Casimir bounds for a Heisenberg magnet on a tree of six sites

Site i has spin sᵢ and spin vector Sᵢ (ħ = 1). Enclose the lowest eigenvalue E₀ of
  (a) H = S₁·S₂ + S₂·S₃ + S₃·S₄ + S₃·S₅ + S₅·S₆, with spin 1 on sites 1, 2, 5 and 6; 1/2 on sites 3 and 4
  (b) H = 3S₁·S₂ + 3S₂·S₃ + 3S₃·S₄ + 2S₃·S₅ + 3S₅·S₆, with all spins 1
  (c) H = S₁·S₂ + S₂·S₃ + S₃·S₄ + S₃·S₅ + S₅·S₆, with spin 1/2 on sites 1 and 6; 1 on sites 2, 3, 4 and 5
  (d) H = 2S₁·S₂ + S₂·S₃ + 3S₃·S₄ + S₃·S₅ + 2S₅·S₆, with all spins 1/2

Bounds are rounded outwards (lower ones down, upper ones up). Percentages come from the rounded numbers as printed.

(a) Giving each term its own lowest eigenvalue, E₀ ≥ −27/4. Larger blocks can do better, and the addition of angular momenta solves some of them.

If the spins of two groups of sites add up to p ≥ q, the scalar product of their spin vectors is at least −q(p + 1). Allowing stars (a site with some of its neighbours), write H as the sum of the left sides in
  S₁·S₂ ≥ −1·2 = −2
  S₅·S₆ ≥ −2
  S₃·(S₂ + S₄ + S₅) ≥ −(1/2)·(7/2) = −7/4
So E₀ ≥ −23/4 = −5.75.

For an upper bound, take the state with
  S₃ + S₆ (spin 3/2) and S₄ + S₅ (spin 3/2) coupled to spin 0, with scalar product −15/4
  the singlet S₁·S₂ = −2
In a group of sites at its largest spin p, Sᵢ acts as sᵢ/p times the group's spin, and an inner bond gives sᵢsⱼ. A bond between separate factors of the state gives ⟨Sᵢᶻ⟩⟨Sⱼᶻ⟩. This gives ⟨H⟩ = −2 − 5/12 − 5/6 − 5/3 = −59/12 ≤ −4.9166.

Hence −5.75 ≤ E₀ ≤ −4.9166, a gap of 17% of the trial energy's depth below the spectrum's mean (at 0). Numerically (uncertified) E₀ ≈ −5.2785, so the lower bound has 57% of the slack.

(b) Term by term, E₀ ≥ −28.

Allowing stars, write H as the sum of the left sides in
  2S₁·S₂ ≥ −2·1·2 = −4
  S₃·S₄ ≥ −2
  3S₅·S₆ ≥ −3·1·2 = −6
  S₂·(S₁ + S₃) ≥ −1·3 = −3
  2S₃·(S₂ + S₄ + S₅) ≥ −2·1·4 = −8
The shared terms add up: 2 + 1 = 3 for S₁·S₂; 1 + 2 = 3 for S₃·S₄, S₂·S₃. So E₀ ≥ −23.

For an upper bound, take the state with
  S₂ + S₄ (spin 2) and S₁ + S₃ (spin 2) coupled to spin 0, with scalar product −6
  the singlet S₅·S₆ = −2
This gives ⟨H⟩ = 3·(−3/2) + 3·(−3/2) + 3·(−3/2) + 3·(−2) = −39/2 = −19.5.

Hence −23 ≤ E₀ ≤ −19.5, a gap of 18% of the trial energy's depth below the spectrum's mean (at 0). Numerically E₀ ≈ −20.7927, so the lower bound has 63% of the slack.

(c) Term by term, E₀ ≥ −8.

Allowing stars, write H as the sum of the left sides in
  S₁·S₂ ≥ −(1/2)·2 = −1
  S₅·S₆ ≥ −1
  S₃·(S₂ + S₄ + S₅) ≥ −1·4 = −4
So E₀ ≥ −6.

For an upper bound, take the state with
  S₂ + S₄ + S₅ (spin 3) and S₁ + S₃ + S₆ (spin 2) coupled to spin 1 up, with scalar product −8 and ⟨S₁ᶻ⟩ = ⟨S₆ᶻ⟩ = −1/4, ⟨S₂ᶻ⟩ = ⟨S₄ᶻ⟩ = ⟨S₅ᶻ⟩ = 2/3, ⟨S₃ᶻ⟩ = −1/2
The moments follow from a rule: if spins p and q are coupled to total spin S with Sᶻ = S, the first has the mean z component [S(S+1) + p(p+1) − q(q+1)]/(2S + 2). This gives ⟨H⟩ = −2/3 − 4/3 − 4/3 − 4/3 − 2/3 = −16/3 ≤ −5.3333.

Hence −6 ≤ E₀ ≤ −5.3333, a gap of 13% of the trial energy's depth below the spectrum's mean (at 0). Numerically E₀ ≈ −5.7172, so the upper bound has 58% of the slack.

(d) Term by term, E₀ ≥ −27/4.

Allowing stars, write H as the sum of the left sides in
  2S₁·S₂ ≥ −2·(1/2)·(3/2) = −3/2
  2S₃·S₄ ≥ −3/2
  2S₅·S₆ ≥ −3/2
  S₃·(S₂ + S₄ + S₅) ≥ −(1/2)·(5/2) = −5/4
Here 2 + 1 = 3 for S₃·S₄. So E₀ ≥ −23/4 = −5.75.

For an upper bound, take 5a + b, where a = (1,2)(3,4)(5,6), b = (1,2)(3,5)(4,6) are products of singlets (↑↓ − ↓↑)/√2. Between two of them, Sᵢ·Sⱼ is −3/4 or 3/4 times the overlap if their bonds link i to j in an odd or even number of steps, and otherwise 0. So
  ⟨a|H|a⟩ = (3/4)(−2 − 3 − 2) = −21/4
  ⟨a|b⟩ = 1/2, ⟨a|H|b⟩ = (3/8)(−2 − 3 − 1 − 2) = −3
  ⟨b|H|b⟩ = (3/4)(−2 − 1) = −9/4
and ⟨H⟩ = [25·(−21/4) + 10·(−3) − 9/4]/[25 + 10·(1/2) + 1] = −327/62 ≤ −5.2741.

Hence −5.75 ≤ E₀ ≤ −5.2741, a gap of 9.0% of the trial energy's depth below the spectrum's mean (at 0). Numerically E₀ ≈ −5.3324, so the lower bound has 88% of the slack.